A ring of 16 squares around 1/6 of a flux quantum

· · · A ·
B C D E ·
F ○ G H I
J K L M ·
N O P · ·

A flux f = 1/6 threads the hole ○, and the lettered unit squares are field-free, with Neumann walls. Bound the lowest eigenvalue λ₁ of the continuum magnetic Laplacian.

Bounds, including those on the difference between two levels, are rounded outwards (lower ones down, upper ones up). Gaps and that difference come from the printed bounds.

For an upper bound, let ψ have constant modulus, and let its phase change only across the strips from the hole to the outside: C and F of length 1; KO of length 2; GHI of length 3. They add like resistors, to Σ1/length = 17/6, so λ₁ ≤ (π/3)²/(16×17/6) ≤ 0.0242.

From below, split ψ into its means on the squares and a remainder, which costs at least π². That gives 1/λ₁ ≤ 1/a + 1/π², where a is the lowest level of the squares' graph Laplacian, with the phase π/3 on JK and NO. Less 0.01, that matrix has these Gaussian pivots:

square | neighbours | diagonal | pivot
A | E | 0.99 | 0.990
B | C F | 1.99 | 1.990
C | B D | 1.99 | 1.487
D | C E G | 2.99 | 2.318
E | A D H | 2.99 | 1.548
F | B J | 1.99 | 1.255
G | D H L | 2.99 | 2.411
H | E G I M | 3.99 | 2.644
I | H | 0.99 | 0.612
J | F K N | 2.99 | 2.169
K | J L O | 2.99 | 2.529
L | G K M P | 3.99 | 2.976
M | H L | 1.99 | 0.767
N | J O | 1.99 | 1.403
O | K N P | 2.99 | 1.387
P | L O | 1.99 | 0.0013

All 16 are positive, so a > 0.01 and λ₁ ≥ 0.00998. On Crouzeix–Raviart triangles of diameter h:

h | edges | Liu's bound | linear Ritz | gap/Ritz | time
1 | 108 | 0.0111 | 0.0144 | 23% | 9 ms
1/2 | 408 | 0.0119 | 0.0132 | 9.8% | 20 ms
1/4 | 1584 | 0.01226 | 0.01278 | 4.1% | 30 ms
1/8 | 6240 | 0.01241 | 0.01262 | 1.7% | 0.1 s

Given Liu's bound on a higher level, Lehmann–Goerisch with quartic elements encloses two.

f | graph bound | given | λ₁ | λ₂ | strips' bound
1/12 | 0.00254 | λ₃ ≥ 0.552 | 0.003177 to 0.003178 | 0.3300 to 0.3301 | π²/1632 ≤ 0.00605
1/6 | 0.00998 | λ₃ ≥ 0.575 | 0.01251 to 0.01252 | 0.3018 to 0.3019 | π²/408 ≤ 0.0242
1/4 | 0.0219 | λ₃ ≥ 0.602 | 0.02731 to 0.02732 | 0.2660 to 0.2661 | 3π²/544 ≤ 0.0545
1/3 | 0.0369 | λ₃ ≥ 0.626 | 0.04596 to 0.04597 | 0.2297 to 0.2299 | π²/102 ≤ 0.0968
5/12 | 0.0519 | λ₃ ≥ 0.643 | 0.06441 to 0.06442 | 0.1999 to 0.2000 | 25π²/1632 ≤ 0.152
1/2 | 0.0590 | λ₃ ≥ 0.65 | 0.07324 to 0.07325 | 0.1871 to 0.1872 | 3π²/136 ≤ 0.218

At f = 1/2 they avoid crossing by 0.113 to 0.114, and the lower quartic state has these probabilities, in percent and uncertified:

   ·    ·    ·  9.4    ·
 0.1  1.9  6.0  8.7    ·
 0.8    ○  7.4  9.1 10.2
 3.7  5.8  7.9  9.1    ·
 5.5  6.6  7.8    ·    ·